Onsager's bound for 90 ions in an anisotropic harmonic trap

90 classical point ions move in three dimensions, each of charge q = 1. A pair at distance r has the energy qq′/r, and the trap gives each particle (2x² + 2y² + 3z²)/2. Enclose the lowest energy E₀.

Bounds are rounded outwards (lower ones down, upper ones up), and the balanced spring constants down. Gaps come from the printed bounds.

Onsager's idea is to smear each charge over a ball of radius a. By Newton's theorem that can only lower the repulsions, and it adds the self-energy 3q²/(5a). The result is a charged fluid, whose energy is convex in its density, so it can't lie below the fluid's equilibrium.

The fluid. A uniform ellipsoid with charge Q = 90 cancels the trap if its semi-axes have the product 3Q/7 = 270/7 and its depolarizing factors are 2/7, 2/7 and 3/7. The semi-axes X, Y, Z = 3.78969, 3.78969, 2.68571 balance spring constants of 1.99999, 1.99999, 2.99999, just below the true ones, which keeps the bound valid. Its energy is 0.9Q² R_F(X², Y², Z²) = 7290 × 0.2929111 ≈ 2135.322, with Carlson's elliptic integral.

Smearing also raises a particle's trap energy by (7/10)qa². The two costs are least at a³ = (3/7)q, when the ball has the fluid's density, and then total 0.9q²/a. So a = 0.7539, and with the unrounded a each particle costs 1.19372. Subtracting 107.435 gives E₀ ≥ 2027.88.

The best of 300 numerical descents gives 2027.88 ≤ E₀ ≤ 2029.50. Smearing adds 10.23 to each of its second moments Σqx², which the table compares with the fluid's.
axis | fluid's edge | farthest particle | fluid's moment | crystal's | smeared crystal's
x | 3.79 | 3.26 | 258.5 | 248.6 | 258.8
y | 3.79 | 3.22 | 258.5 | 248.5 | 258.7
z | 2.69 | 2.12 | 129.8 | 119.6 | 129.8

Overlapping balls account for 18.6% of the gap (uncertified, from unrounded values): 335 pairs within 1.51, the closest at 1.19. The rest is the smeared crystal's energy above the fluid's. Relative to the correlation energy, 105.8, by which the crystal undercuts the 2135.322 of the fluid, the gap is 1.5%. Other shapes, each at its best size, do no better:
smearing | lower bound | gap
hollow spheres | 2022.52 | 6.6%
Gaussian clouds | 2024.24 | 5.0%

By the virial theorem the trap holds a third of E₀, so in any ground state its energy is between 675.96 and 676.50.